Which of these steps are valid? Checking proposed lower bounds for the ¹D° energy of As²⁷⁺

In As²⁷⁺, N = 6 electrons move around a fixed nucleus of charge Z = 33. In atomic units their nonrelativistic Hamiltonian is H = Σ h_i + Σ 1/r_ij, with h = −½∇² − Z/r and the second sum over the 15 pairs. We bound E, the lowest energy with total spin S = 0, orbital angular momentum L = 2 and odd parity, in the continuum and not just in a basis set. H conserves those and the z components of S and L, so we fix them all. States and levels of H always mean those of this sector. Working is shown rounded, but the final bounds have been verified in interval arithmetic from the exact integrals. Bounds on E are rounded outwards, and other bounds may be too. Some working uses unrounded values, so its last digits may not match, and a number printed as zero may only be small.

Shells and pairs
The levels of h are −Z²/2n², which is −544.5 for the K shell (1s) and −136.125 for the L shell (2s and 2p). Call everything orthogonal to them external, or X. There h ≥ −Z²/18 = −60.5. The lowest occupation of the shells is K²L⁴, with a one-electron energy of −(3/2)Z² = −1633.5. Its only ¹D° term comes from the configuration 1s² 2s 2p³. Call it Φ. Here are the hydrogenic pair states, with the mean number of pairs that Φ has in each.
pair | number | ⟨r₁₂⟩ | ⟨1/r₁₂⟩
1s² ¹S | 1 | 0.06629 | 20.62
1s2s ¹S | 1/2 | 0.1870 | 7.650
1s2s ³S | 3/2 | 0.1897 | 6.202
1s2p ¹P° | 3/2 | 0.1548 | 8.576
1s2p ³P° | 9/2 | 0.1631 | 7.449
2s² ¹S | 0 | 0.2565 | 4.963
2s2p ¹P° | 3/2 | 0.2038 | 6.316
2s2p ³P° | 3/2 | 0.2699 | 4.383
2p² ¹S | 0 | 0.2070 | 7.154
2p² ³P | 3/2 | 0.2188 | 5.414
2p² ¹D | 3/2 | 0.2141 | 6.110
The pairs 2s² ¹S and 2p² ¹S have the same symmetry. The element between them is 0.05720 for r₁₂.

The upper bound
Summed over the pairs, the repulsion is 20.62 + (1/2)·7.650 + (3/2)·6.202 + (3/2)·8.576 + (9/2)·7.449 + (3/2)·6.316 + (3/2)·4.383 + (3/2)·5.414 + (3/2)·6.110 = 113.5, so the hydrogenic state has the energy −1520.0. With Z − q in place of Z in its orbitals, it has −(3/2)(Z² − q²) + 3.439(Z − q). That is least at q = 1.15, and gives E ≤ −1521.9. Hydrogenic orbitals with the separate charges 32.6 for 1s, 31.3 for 2s and 30.4 for 2p, made orthogonal in order of n, give E ≤ −1523.3.

A valid lower bound to start from
Bazley's inequality says that 1/r₁₂ ≥ Π(Π r₁₂ Π)⁻¹Π for any projector Π on pair states. For each pair we may choose Π according to where the other electrons are, since that commutes with everything that acts on the pair. Take Π to project on the KK, KL or LL pair states, whichever makes the number of K electrons 2. The resulting Hamiltonian conserves the occupation of the shells. With two K electrons, each pair within the K and L shells keeps a repulsion of 1/⟨r₁₂⟩. The exception is 2s² ¹S with 2p² ¹S, whose 2 × 2 matrix has to be inverted. That gives them 4.154 and 5.147, with −1.148 between them. All other pairs keep nothing.

Φ keeps a repulsion of 15.09 + (1/2)·5.348 + (3/2)·5.270 + (3/2)·6.460 + (9/2)·6.132 + (3/2)·4.906 + (3/2)·3.705 + (3/2)·4.571 + (3/2)·4.672 = 89.7, which gives an energy of −1543.8. Each other occupation that occurs in the sector has a floor under its energy.
occupation | one-electron energy ≥ | lowest term | repulsion kept | floor
K²L³X | −1557.9 | 1s² 2s² 2p with 1s² 2p³ ²P° | 60.7 | −1497.2
K²L²X² | −1482.2 | 1s² 2s² with 1s² 2p² ¹S | 40.1 | −1442.1
Of the remaining occupations that symmetry doesn't rule out, K²LX³ has the lowest floor, −1381.0.
So −1543.8 ≤ E ≤ −1523.3. Here, as exercises, are some proposals for other steps that a proof might take. We set them knowing the answers, and any of them may be wrong on purpose. An operator inequality has to hold in every state, so one test function can refute it, but only an argument can confirm it.

Proposal 1
Use Onsager's inequality, Σ 1/r_ij ≥ Σ (w∗σ)(r_i) − ½∫σ(w∗σ) − Nw(0)/2 for any charge σ, with w(r) = 1/√(r² + 0.066²).
Check: This w is at most 1/r. The argument also needs the w-energy of the electrons minus σ to be nonnegative, so the Fourier transform of w must be nonnegative. This w is the integral over t > 0 of (2/√π) exp(−0.066²t²) exp(−t²r²), and each Gaussian has a positive transform. So the step is valid. Its last term costs 6·15.2/2 = 45.5, where the whole repulsion of Φ is 113.

Proposal 2
Carry our bound over to the same term of Ru³⁸⁺ by scaling, which gives −1543.8·(44/33)² = −2744.6.
Check: With lengths in units of 1/Z, H/Z² is a fixed one-electron operator plus 1/Z times the repulsion. So E/Z² can only fall as Z rises, and a lower bound on it carries over to smaller charges only. A trial state for Ru³⁸⁺, with the charges 43.6 for 1s, 42.3 for 2s and 41.4 for 2p, made orthogonal in order of n, has the energy −2756.0. So the step is false.

Proposal 3
Turn a pair term into a one-electron term. If there are n 2p electrons, the number of pairs among them is at least 1.5n − 2.
Check: There are n(n − 1)/2 pairs. In Φ that is 3, against 2.5. Completing the square for any real n would need the constant 2²/2 = 2. But n is a whole number, and 1.5n − n(n − 1)/2 is then at most 2, which it reaches at n = 2. So the step is valid.

Proposal 4
Use the screened 2p orbitals of charge 30.4, with projector p, in place of the hydrogenic ones. For l = 1, bound the one-electron operator by h ≥ −137.00p − 98(1 − p).
Check: In the screened orbital itself ⟨h⟩ = −135.28, so no harm shows there. But h couples it to other orbitals. Its squared overlap with the true 2p is [4·30.4·33/63.4²]⁵ = 0.99162. In the true orbital the left side is −136.12, and the right side is −137.00·0.99162 − 98·0.00838 = −136.67. To find a valid coefficient, note that h + 98 has one negative level with l = 1, and that the next level of h is −60.50. So the mean of its inverse in the screened orbital is at most G = −0.99162/38.12 + 0.00838/37.50 = −0.02579. Since that is negative, h + 98 ≥ p/G. Any coefficient of p up to −98 + 1/G = −136.79 is therefore valid, and so is the step.

Proposal 5
Use Temple's inequality, E ≥ μ − σ²/(β − μ), where μ and σ² are the mean and variance of H in Φ. For the second level β, take μ plus the one-electron energy needed to reach K²L³X.
Check: Here μ = −1520.0 and σ² = 886. With β = −1444.4, the formula gives −1531.8. The inequality needs β to be above μ, and no higher than the true second level. This β assumes that an excited state has as much repulsion as Φ. But the matrix of H on Φ and the hydrogenic 1s² 2s 2p² 3p states of the same term has a second eigenvalue of −1461.1, and the true second level can only be lower. So the step is false. What we have proved is that H is at least −1497.2 on the sector's states orthogonal to Φ, so by the min-max principle its second level is at least that. With that β, Temple's inequality gives E ≥ −1558.9.

Proposal 6
Keep part of the repulsion in all the other pair states too. With ψ = 2s2p ¹P°, V = 1/r₁₂ and Q = 1 − |ψ⟩⟨ψ|, use V ≥ 4.15|ψ⟩⟨ψ| + 0.3QVQ.
Check: Bazley's loss Δ = 6.316 − 1/0.2038 = 1.41 is a Schur complement: it is what the coupling QVψ costs when all of QVQ is there to resist it. With only 0.7 of QVQ left, the cost is Δ/0.7 = 2.01, and it is reached by f = [1 + c(r₁₂ − ⟨r₁₂⟩)]ψ with c = 1/(0.7⟨r₁₂⟩) = 7.01. So ψ can keep up to 4.301, and the step is valid.

Proposal 7
Replace the repulsion by a simpler function, with 1/r₁₂ ≥ 7.1 − 57r₁₂².
Check: The function 1/r + 57r² is least where r³ = 1/(2·57), or r = 0.206, and there it is 3/2r = 7.27. That has to be at least 7.1, so the step is valid. Summed over the pairs of Φ, the right side has the mean 15·7.1 − 57·0.637 = 70.2, against the 89.7 that Bazley's inequality keeps.